7 repelling beads joined by 8 springs

Classical beads a to g move in a plane. Each of the springs ab, ag, bc, cd, cg, de, df, ef has the energy r²/2, and each of the 21 pairs of beads adds 1/r, r being their distance. Springs can cross. Enclose the lowest energy E₀.

Bounds are rounded outwards (lower ones down, upper ones up), the best c down, and energies in other dimensions up. Unless stated otherwise, gaps come from the printed bounds.

For any w > 0, 1/r ≥ m(w) − wr²/2 with m = (3/2)w^(1/3), and equality at w = 1/r³. Giving each pair a weight w leaves Σ m(w) plus a quadratic form in the positions, with the matrix Ω = L − L(w), where L is the springs' graph Laplacian and L(w) that of the weights. So Ω ⪰ 0 proves E₀ ≥ Σ m(w).

Equal weights. The degrees are 2, 2, 3, 3, 2, 2, 2, and det(λ − L) = λ(λ − 2)(λ − 3)(λ⁴ − 11λ³ + 40λ² − 52λ + 14). Its lowest nonzero root, 0.3588, must cover the eigenvalue 7w of L(w), so w = 0.05125 (rounded down) and E₀ ≥ 11.70.

Paths. There are 8, 6, 5, 2 pairs at graph distances D = 1, 2, 3, 4. Try w = c/D³. By Cauchy–Schwarz a pair's r² is at most D times the sum of r² along a shortest path, so it loads each spring there by c/D², shared equally among such paths. The loads, divided by c, are
cd: 1 + 4/4 + 5/9 + 2/16 = 2.6806
bc cg: 1 + 2/4 + (5/2)/9 + 1/16 = 1.8403
de df: 1 + 1/4 + 2/9 + 1/16 = 1.5347
ab ag: 1 + 1/4 + (1/2)/9 + 1/16 = 1.3681
ef: 1
Loads up to 1 keep Ω ⪰ 0, so c ≈ 0.3731. The unrounded c gives m ≈ 1.0798, 0.5399, 0.3599, 0.2700 and E₀ ≥ 14.21. Testing Ω directly allows c = 0.4937, for 15.60.

Free weights. E is convex in the Gram matrix of the beads, so its minimum in 6 dimensions is easy to find, and its unrounded distances give the best w, here rounded down.
pairs | D | r | w | m | r in 2D
ab ag | 1 | 1.113 | 0.724 | 1.3469 | 1.11
bc cg | 1 | 1.260 | 0.5 | 1.1906 | 1.26
cd | 1 | 1.496 | 0.298 | 1.0019 | 1.50
de df | 1 | 1.143 | 0.669 | 1.3119 | 1.14
ef | 1 | 0.966 | 1.11 | 1.5531 | 0.97
ac | 2 | 1.888 | 0.148 | 0.7934 | 1.89
bd dg | 2 | 2.632 | 0.0548 | 0.5698 | 2.63
bg | 2 | 1.433 | 0.339 | 1.0459 | 1.43
ce cf | 2 | 2.578 | 0.0583 | 0.5816 | 2.58
ad | 3 | 3.384 | 0.0258 | 0.4432 | 3.39
be bf eg fg | 3 | 3.671 | 0.0202 | 0.4085 | 3.58–3.77
ae af | 4 | 4.446 | 0.0113 | 0.3366 | 4.45
Ω has the diagonal 0.356, 0.342, 1.437, 1.229, 0.111, 0.111, 0.342, and exact elimination finds only the positive pivots 0.356, 0.128, 0.213, 0.07, 0.0007, 0.0006. So E₀ ≥ 17.1463. Weights of 14 digits (<0.01 s) give 17.1541, and with the best of 150 descents in 2D,
17.1541 ≤ E₀ ≤ 17.1553.

Relative to the upper bound, the gap is 32% with equal weights, 17% with paths, 9.1% with the best c and 0.0070% with free weights. The relaxed optimum spans 3 dimensions (numerically), with Σx² = 19.8, 1.03, 0.466 along its principal axes. The trial has Σx² = 19.8, 1.49. Of the gap, from unrounded values, under 0.1% is the quadratic form Ω, and the tangents lose over 99.9%, led by the row of be (99.8%). The best energies found in 1D (18.6288) and in 3D (17.1542) obey the same bound.